Ising model on the triangular bilayer, with J₁, J₁′, J₂, J₃, J₄ and J₅

The infinite triangular bilayer consists of the integer points (x, y, z) with z = 0 or 1, with metric R² = x² + xy + y² + z². Each site has a spin σ = ±1, and H = Σ J σᵢσⱼ, counting each pair once, with couplings labelled by symmetry class.

class | R² | example | pairs per site
1 | 1 | (0,0,0) to (1,0,0), Δz = 0 | 3
1′ | 1 | (0,0,0) to (0,0,1), Δz = ±1 | 1/2
2 | 2 | (0,0,0) to (1,0,1) | 3
3 | 3 | (0,0,0) to (1,1,0) | 3
4 | 4 | (0,0,0) to (2,0,0), Δz = 0 | 3
5 | 5 | (0,0,0) to (2,0,1) | 3

Bound the ground-state energy per site, E₀, for (J₁, J₁′, J₂, J₃, J₄, J₅) = (−10, 2, 4, 7, 4, −10), (8, 7, 1, 4, 2, −2), (6, −1, −1, 4, 5, 4), (5, −4, −4, 1, 2, −2) and (−4, 3, −2, 1, 1, 1).

With spatial averages C = ⟨σᵢσⱼ⟩, the energy per site is E = 3J₁C₁ + (1/2)J₁′C₁′ + 3J₂C₂ + 3J₃C₃ + 3J₄C₄ + 3J₅C₅. An inequality that holds in every state of a small cluster can be averaged over all the cluster's symmetry images. That makes it a linear constraint on these moments in any configuration, periodic or not. Below, a, b, c, … are the values on a cluster's sites, in order, and brackets give the classes of their pairs. Each step adds a constraint that the last optimum violates, and minimizes E again. The steps were picked from a wider search, with the final certificate known.

For (−10, 2, 4, 7, 4, −10), E = −30C₁ + C₁′ + 12C₂ + 21C₃ + 12C₄ − 30C₅. Term by term, E ≥ −106 at the moments (C₁, C₁′, C₂, C₃, C₄, C₅) = (1, −1, −1, −1, −1, 1).
On the triangle a (0,0,0), b (1,0,0), c (1,1,0) [ab, bc in class 1; ac in 3], ⟨(a−b+c)²⟩ = 3 − 4C₁ + 2C₃ ≥ 1, as the sum is odd, so L₁ = 1 − 2C₁ + C₃ ≥ 0. It was −2 at the last optimum; now linear programming gives E ≥ −76 at (0, −1, −1, −1, −1, 1).
On the triangle a (0,0,0), b (0,2,0), c (2,0,1) [ab in 4; ac, bc in 5], (a+b−c)² ≥ 1 gives L₂ = 1 + C₄ − 2C₅ ≥ 0. It was −2; now E ≥ −52 at (0, −1, −1, −1, 1, 1).
On (0,0,0), (1,0,0), (2,0,1) [ab in 1; bc in 2; ac in 5], (b+c−a)² ≥ 1 gives L₃ = 1 − C₁ + C₂ − C₅ ≥ 0. It was −1; now E ≥ −46 at (0, −1, −1, −1, −1, 0).
On (2,0,0), (0,1,0), (1,2,0) [all pairs in class 3], (a+b+c)² ≥ 1 gives L₄ = 1 + 3C₃ ≥ 0. It was −2; now E ≥ −38 at (1/3, −1, −2/3, −1/3, −1, 0).
On (0,0,0), (1,0,0), (2,0,0) [ab, bc in 1; ac in 4], (a−b+c)² ≥ 1 gives L₅ = 1 − 2C₁ + C₄ ≥ 0. It was −2/3; now E ≥ −36 at (1/3, −1, −1/3, −1/3, −1/3, 1/3).
The certificate is E + 36 = 6L₁ + 9L₂ + 12L₃ + 5L₄ + 3L₅ + (1 + C₁′), in which no term is negative. From above, a search of periodic cells suggests σ = −1 only where y + 2z ≡ 0, 1 mod 4 (8-site cell). Per cell 8 of 24, 4 of 4, 16 of 24, 16 of 24, 16 of 24 and 8 of 24 pairs are antiparallel, which matches the optimum, so E₀ = −36.
Relative to the ordering energy (a uniformly random configuration’s energy minus this one’s), 36, the gap went 194%, 111%, 44%, 28%, 5.6%, 0, and dropping one constraint reopens it to 22% (L₁), 39% (L₂), 33% (L₃), 28% (L₄) or 5.6% (L₅). As C₁ = 1/3 − (1/2)L₁ + (1/6)L₄, any configuration within ε of E₀ has 1/3 − (1/12)ε ≤ C₁ ≤ 1/3 + (1/30)ε.

For (8, 7, 1, 4, 2, −2), E = 24C₁ + (7/2)C₁′ + 3C₂ + 12C₃ + 6C₄ − 6C₅. With L₁ to L₅, E ≥ −81/2 at (−1, −1, −1, −1/3, −1, 0).
On (0,0,0), (1,0,0), (0,1,0) [all pairs in class 1], (a+b+c)² ≥ 1 gives L₆ = 1 + 3C₁ ≥ 0. It was −2; now E ≥ −49/2 at (−1/3, −1, −1, −1/3, −1, 0).
On (0,0,0), (1,0,0), (0,0,1) [ab in 1; ac in 1′; bc in 2], (a+b+c)² ≥ 1 gives L₇ = 1 + C₁ + C₁′ + C₂ ≥ 0. It was −4/3; now E ≥ −41/2 at (−1/3, −1, 1/3, −1/3, −1, 0).
On (0,0,0), (2,0,0), (0,2,0) [all pairs in class 4], (a+b+c)² ≥ 1 gives L₈ = 1 + 3C₄ ≥ 0. It was −2; now E ≥ −37/2 at (−1/3, −1, 1/3, −1/3, −1/3, 1/3).
On the centred hexagon a (1,0,0), b (2,0,0), c (0,1,0), d (1,1,0), e (2,1,0), f (0,2,0), g (1,2,0) [ab, ac, ad, bd, be, cd, cf, de, df, dg, eg, fg in 1; ae, af, bc, bg, cg, ef in 3; ag, bf, ce in 4], ⟨(a+b+c+d+e+f+g)²⟩ = 7 + 24C₁ + 12C₃ + 6C₄ ≥ 1, so L₉ = 1 + 4C₁ + 2C₃ + C₄ ≥ 0. It was −4/3; now E ≥ −29/2 at (−1/3, −1, 1/3, −1/3, 1, 1).
On (0,0,0), (2,0,0), (0,0,1) [ac in 1′; ab in 4; bc in 5], (a−b+c)² ≥ 1 gives L₁₀ = 1 + C₁′ − C₄ − C₅ ≥ 0. It was −2; now E ≥ −73/6 at (−1/9, −1/3, −5/9, −1/3, 1/9, 5/9).
On a (0,0,0), b (1,0,0), c (0,1,0), d (0,0,1), e (1,0,1) [ab, ac, bc, de in 1; ad, be in 1′; ae, bd, cd, ce in 2], ⟨(a+b+c+d+e)²⟩ = 5 + 8C₁ + 4C₁′ + 8C₂ ≥ 1, so L₁₁ = 1 + 2C₁ + C₁′ + 2C₂ ≥ 0. It was −2/3; now E ≥ −23/2 at (0, −1, 0, −1/3, −1/3, 1/3).
The certificate is E + 23/2 = (9/4)L₂ + (1/2)L₄ + (21/4)L₉ + (3/2)L₁₀ + (3/2)L₁₁ + (1/2)(1 + C₁′). Take σ = −1 only where 2x − y + 4z ≡ 0, 1, 3, 6 mod 8 (16-site cell). Per cell 24 of 48, 8 of 8, 24 of 48, 32 of 48, 32 of 48 and 16 of 48 pairs are antiparallel, which matches the optimum, so E₀ = −23/2.
Relative to the ordering energy, 23/2, the gap went 252%, 113%, 78%, 61%, 26%, 5.8%, 0, and dropping one constraint reopens it to 19% (L₂), 4.3% (L₄), 61% (L₉), 26% (L₁₀) or 5.8% (L₁₁). For general couplings the multipliers are (J₂ + 4J₄ − J₁ − 4J₅)/4 on L₂, (J₂ + 2J₃ − J₁)/2 on L₄, (3J₁ − 3J₂)/4 on L₉, (J₁ − J₂ − 4J₄ − 2J₅)/2 on L₁₀, 3J₂/2 on L₁₁ and (J₁′ + 4J₄ + 2J₅ − J₁ − 2J₂)/2 on (1 + C₁′). Varying J₃ alone, the proof holds for J₃ ≥ 7/2. Below 7/2 the structure is beaten by σ = −1 only where x − y + 2z ≡ 0, 1 mod 4 (8-site cell), with moments (−1/3, −1, 1/3, 1/3, −1/3, 1/3).

For (6, −1, −1, 4, 5, 4), E = 18C₁ − (1/2)C₁′ − 3C₂ + 12C₃ + 15C₄ + 12C₅. With L₁ to L₁₁, E ≥ −49/2 at (0, 1, 1, −1/3, −1/3, −1).
On the sites of L₂, (a+b+c)² ≥ 1 gives L₁₂ = 1 + C₄ + 2C₅ ≥ 0. It was −4/3; now E ≥ −33/2 at (0, 1, 1, −1/3, −1/3, −1/3).
On (0,0,0), (1,1,0), (1,0,1) [ac, bc in 2; ab in 3], (a+b−c)² ≥ 1 gives L₁₃ = 1 − 2C₂ + C₃ ≥ 0. It was −4/3; now E ≥ −29/2 at (0, 1, 1/3, −1/3, −1/3, −1/3).
On the sites of L₇, (a+b−c)² ≥ 1 gives L₁₄ = 1 + C₁ − C₁′ − C₂ ≥ 0. It was −1/3; now E ≥ −43/3 at (0, 2/3, 1/3, −1/3, −1/3, −1/3).
On a (1,0,0), b (2,0,0), c (0,1,0), d (2,1,0), e (0,2,0), f (1,2,0), g (1,1,1) [ab, ac, bd, ce, df, ef in 1; ag, bg, cg, dg, eg, fg in 2; ad, ae, bc, bf, cf, de in 3; af, be, cd in 4], ⟨(a+b+c+d+e+f−g)²⟩ = 7 + 12C₁ − 12C₂ + 12C₃ + 6C₄ ≥ 1, so L₁₅ = 1 + 2C₁ − 2C₂ + 2C₃ + C₄ ≥ 0. It was −2/3; now E ≥ −27/2 at (0, 1, 0, −1/3, −1/3, −1/3).
The certificate is E + 27/2 = (2/3)L₄ + (4/3)L₈ + (15/4)L₉ + 6L₁₂ + (1/2)L₁₄ + (5/4)L₁₅. Take σ = −1 only where 2x − y ≡ 0, 1, 3, 6 mod 8 (16-site cell). Per cell 24 of 48, 0 of 8, 24 of 48, 32 of 48, 32 of 48 and 32 of 48 pairs are antiparallel, which matches the optimum, so E₀ = −27/2.
Relative to the ordering energy, 27/2, the gap went 81%, 22%, 7.4%, 6.2%, 0, and dropping one constraint reopens it to 3.7% (L₄), 15% (L₈), 37% (L₉), 59% (L₁₂) or 6.2% (L₁₅). Dropping just L₁₄ costs nothing. For general couplings the multipliers are (3J₂ + 6J₃ − 3J₁ − J₁′)/6 on L₄, (3J₂ + 12J₄ − 3J₁ − J₁′ − 6J₅)/12 on L₈, (3J₁ + 3J₂)/4 on L₉, 3J₅/2 on L₁₂, −J₁′/2 on L₁₄ and (J₁′ − 6J₂)/4 on L₁₅. Varying J₁′ alone, the proof holds for −6 ≤ J₁′ ≤ 0.

For (5, −4, −4, 1, 2, −2), E = 15C₁ − 2C₁′ − 12C₂ + 3C₃ + 6C₄ − 6C₅. With L₁ to L₁₅, E ≥ −52/3 at (−1/3, −1/3, 1, 1, −1/3, 1/3).
On the sites of L₃, (a+b−c)² ≥ 1 gives L₁₆ = 1 + C₁ − C₂ − C₅ ≥ 0. It was −2/3; now E ≥ −40/3 at (−1/3, −1/3, 1, 1, −1/3, −1/3).
On (0,0,0), (2,0,0), (1,0,1) [ac, bc in 2; ab in 4], (a+b−c)² ≥ 1 gives L₁₇ = 1 − 2C₂ + C₄ ≥ 0. It was −4/3; now E ≥ −38/3 at (−1/3, 1/3, 1/3, 1/3, −1/3, 1/3).
On a (1,−1,0), b (0,0,0), c (1,0,0), d (2,0,0), e (0,1,0), f (0,0,1), g (1,0,1) [ab, ac, bc, be, cd, ce, fg in 1; bf, cg in 1′; af, ag, bg, cf, dg, ef, eg in 2; ad, ae, de in 3; bd in 4; df in 5], ⟨(a+b+c+d+e−f−g)²⟩ = 7 + 14C₁ − 4C₁′ − 14C₂ + 6C₃ + 2C₄ − 2C₅ ≥ 1, so L₁₈ = 3 + 7C₁ − 2C₁′ − 7C₂ + 3C₃ + C₄ − C₅ ≥ 0. It was −2; now E ≥ −32/3 at (−1/3, 1/3, 1/3, 1, −1/3, 1/3).
The certificate is E + 32/3 = (5/2)L₂ + (8/3)L₆ + (5/2)L₁₇ + L₁₈. Take σ = −1 only at (0,0,0), (1,0,0), (0,2,0), (0,0,1), (2,0,1), (0,1,1), with periods (1,1,0), (3,−3,0) (12-site cell). Per cell 24 of 36, 4 of 6, 12 of 36, 8 of 36, 24 of 36 and 12 of 36 pairs are antiparallel, and the moments are (−1/3, −1/3, 1/3, 5/9, −1/3, 1/3), so E₀ = −32/3.
Relative to the ordering energy, 32/3, the gap went 63%, 25%, 19%, 0, and dropping one constraint reopens it to 9.4% (L₆) or 19% (L₁₈). Dropping just L₂ or L₁₇ costs nothing. The simpler choice of σ = −1 only where x − y + 2z ≡ 0, 1 mod 4 (8-site cell) has moments (−1/3, −1, 1/3, 1/3, −1/3, 1/3), so the certificate's nonzero term is L₁₈ = 2/3, and it lies 2/3 above the lower bound.

For (−4, 3, −2, 1, 1, 1), E = −12C₁ + (3/2)C₁′ − 6C₂ + 3C₃ + 3C₄ + 3C₅. With L₁ to L₁₈, E ≥ −33/2 at (1, −1, 1, 1, 1, −1).
On the sites of L₃, (a−b+c)² ≥ 1 gives L₁₉ = 1 − C₁ − C₂ + C₅ ≥ 0. It was −2; now E ≥ −21/2 at (1/2, −1, 1/2, 0, 0, 0).
On the sites of L₇, (a−b+c)² ≥ 1 gives L₂₀ = 1 − C₁ + C₁′ − C₂ ≥ 0. It was −1; now E ≥ −19/2 at (1/3, −1/3, 1/3, −1/3, −1/3, −1/3).
On a (1,−1,0), b (−1,0,0), c (0,0,0), d (0,1,0), e (0,0,1) [ac, bc, cd in 1; ce in 1′; ae, be, de in 2; ab, ad, bd in 3], ⟨(a+b−c+d−e)²⟩ = 5 − 6C₁ + 2C₁′ − 6C₂ + 6C₃ ≥ 1, so L₂₁ = 2 − 3C₁ + C₁′ − 3C₂ + 3C₃ ≥ 0. It was −4/3; now E ≥ −33/4 at (1/2, −1/2, 0, 0, 0, −1/2).
On a (0,0,0), b (1,0,0), c (2,0,0), d (0,0,1), e (1,0,1) [ab, bc, de in 1; ad, be in 1′; ae, bd, ce in 2; ac in 4; cd in 5], ⟨(a−b+c+d−e)²⟩ = 5 − 6C₁ + 4C₁′ − 6C₂ + 2C₄ + 2C₅ ≥ 1, so L₂₂ = 2 − 3C₁ + 2C₁′ − 3C₂ + C₄ + C₅ ≥ 0. It was −1; now E ≥ −111/14 at (3/7, 1/7, 1/7, −1/7, −1/7, −3/7).
On a (1,−1,0), b (−1,0,0), c (0,0,0), d (0,1,0), e (0,−1,1), f (0,0,1), g (1,0,1), k (−1,1,1) [ac, bc, cd, ef, fg, fk in 1; cf in 1′; ae, af, ag, be, bf, bk, ce, cg, ck, df, dg, dk in 2; ab, ad, bd, eg, ek, gk in 3; ak, bg, de in 5], ⟨(a+b−c+d+e−2f+g+k)²⟩ = 11 − 18C₁ + 4C₁′ − 6C₂ + 12C₃ + 6C₅ ≥ 1, so L₂₃ = 5 − 9C₁ + 2C₁′ − 3C₂ + 6C₃ + 3C₅ ≥ 0. It was −8/7; now E ≥ −47/6 at (5/9, 1/3, 1/3, 1/9, 1/9, −1/9).
The certificate is E + 47/6 = (11/4)L₅ + (5/2)L₁₉ + (5/6)L₂₁ + (1/4)L₂₂ + (1/12)L₂₃. Take σ = −1 only at (0,0,0), (0,1,0), (0,−1,1), (0,0,1), (0,1,1), (0,2,1), with periods (1,0,0), (−3,6,0) (12-site cell). Per cell 8 of 36, 2 of 6, 12 of 36, 16 of 36, 16 of 36 and 20 of 36 pairs are antiparallel, which matches the optimum, so E₀ = −47/6.
Relative to the ordering energy, 47/6, the gap went 111%, 34%, 21%, 5.3%, 1.2%, 0, and dropping one constraint reopens it to 21% (L₅), 21% (L₁₉), 5.3% (L₂₁), 4.3% (L₂₂) or 1.2% (L₂₃). The simpler choice of σ = +1 everywhere has moments (1, 1, 1, 1, 1, 1), so the certificate's nonzero term is L₂₃ = 4, and it lies (1/12)·4 = 1/3 above the lower bound.

The searches whose results were kept took 1 s.